The head of the 2 ← 0 band of ⁸⁶Sr⁷⁹Br

For the ²Σ⁺ state of ⁸⁶Sr⁷⁹Br, with electron spin ignored, let ρ = r/(2.788 Å) > 0 be the scaled bond length and z = 1 − 1/ρ. At rotational quantum number J, in cm⁻¹,

H_J = 0.05273(−d²/dρ² + J(J + 1)/ρ²) + V, V = 203800z² − 252000z³ − 173000z⁴ + 202000z⁵ + 14000000z⁶.

The constant B = 0.05273 belongs to the reduced mass 41.133 u. V was fitted to CCSD(T)/def2-TZVPP energies from 2.52 to 3.12 Å (rms error 0.5 cm⁻¹ about its unrounded minimum) and made to keep a single well outside that range; the rounded numbers define H_J.

Its eigenvalues are E(v, J), v = 0, 1, …. The R branch has lines R(J) = E(2, J + 1) − E(0, J). Find a J at which they stop rising and turn back, and prove it. All claims are about this model, not about experiment.

Bounds, including derived ones, are rounded outwards (lower ones down, upper ones up). Widths come from the rounded bounds, not all of which are printed.

An uncertified grid solution has rotational constants B₀ = 0.0526400 and B₂ = 0.0522796. With m = J + 1 the lines are then near 411.31 + 0.1049196m − 0.0003604m², highest at J ≈ 144.6. The centrifugal term −4Dm³, with D = 0.05273²/203800 = 1.36×10⁻⁸, moves this to 140.1, and the grid's own lines peak at J = 139. A proof needs opposite signs for

R(139) − R(138) = E(2, 140) − E(2, 139) − E(0, 139) + E(0, 138),
R(140) − R(139) = E(2, 141) − E(2, 140) − E(0, 140) + E(0, 139).

Upper bounds alone decide neither. Sharp lower bounds up to v = 2 need a rough one on v = 3. Sturm's theorem gives V ≥ 169000(z − 0.0002)² − 1 on z < 1. This Kratzer potential has the exact levels 169000·0.9998²·(1 − g/n²) − 1, with g = 169000/0.05273 = 3205006.64 and n = v + ½ + √(g + (J + ½)²). Hence E(3, 138) ≥ 1656.8 (n = 1799.102653), E(3, 139) ≥ 1671.1 (n = 1799.180063), E(3, 140) ≥ 1685.6 (n = 1799.258026) and E(3, 141) ≥ 1700.2 (n = 1799.336543).

At J = 140, the 3 functions ρ^(1945.8 + k) exp(−1930ρ), k = 0, 1, 2, have Ritz values θ = 1137.314, 1339.983, 1541.584, rounded up. The residuals (H − θᵢ)φᵢ of the Ritz vectors have the Gram matrix

G ≈ [6.238, −0.6601, −0.1816; −0.6601, 25.47, −3.318; −0.1816, −3.318, 62.06].

The distances to 1685.6 are d = 548.3, 345.6, 144.0. Lehmann's lower bounds are the eigenvalues of the matrix form of Temple's formula,

θᵢδᵢⱼ − Gᵢⱼ/√(dᵢdⱼ) ≈ [1137.302, 0.002, 0.001; 0.002, 1339.909, 0.015; 0.001, 0.015, 1541.153],

namely E(0, 140) ≥ 1137.302, E(1, 140) ≥ 1339.908 and E(2, 140) ≥ 1541.152.

The table's first two rows take their upper bounds from ρ^1945.8 to ρ^1947.8, times exp(−1930ρ), and each later row adds one power at either end. Widths of enclosures are relative to 2B = 0.10546, the spacing of lines near the band's origin. Bounds that are not printed are kept to 7 decimals. Lehmann's times leave out optimizing the Kratzer potential and the exponents.

lower bounds | width of E(0, 140) | width of E(2, 140) | R(139) − R(138) | R(140) − R(139) | time
Kratzer | 10200% | 39800% | [−53, 53] | [−53, 53] | 200 ms
Lehmann, 3 functions | 11% | 410% | [−0.45, 0.45] | [−0.45, 0.45] | 30 ms
Lehmann, 5 functions | 0.0034% | 406% | [−0.43, 0.43] | [−0.43, 0.43] | 30 ms
Lehmann, 7 functions | 0.00019% | 0.29% | [0.00029, 0.00093] | [−0.00048, 0.00015] | 30 ms
Lehmann, 9 functions | 9.5×10⁻⁵% | 0.0034% | [0.0006064, 0.0006133] | [−0.0001729, −0.0001650] | 30 ms
Lehmann, 11 functions | 9.5×10⁻⁵% | 0.00019% | [0.0006098, 0.0006104] | [−0.0001691, −0.0001685] | 50 ms

Both signs are first decided with 9 functions. The last row gives

J | E(0, J) | E(2, J + 1) | R(J)
138 | [1108.2274612, 1108.2274613] | [1526.9930278, 1526.9930280] | [418.7655665, 418.7655668]
139 | [1122.7143440, 1122.7143441] | [1541.4805207, 1541.4805209] | [418.7661766, 418.7661769]
140 | [1137.3033063, 1137.3033064] | [1556.0693142, 1556.0693144] | [418.7660078, 418.7660081]

So the R branch of ⁸⁶Sr⁷⁹Br turns back at J = 139, about 7.46 cm⁻¹ above the band's origin. The rigid estimate 144.6 is 6 lines too late, and the corrected one, 140.1, is 1 line too late.

Gaps and ratios use the printed bounds unless stated. Intermediate decimals and uncertified values are each rounded from full precision, but the formula for the lines and both estimates of J use the printed constants.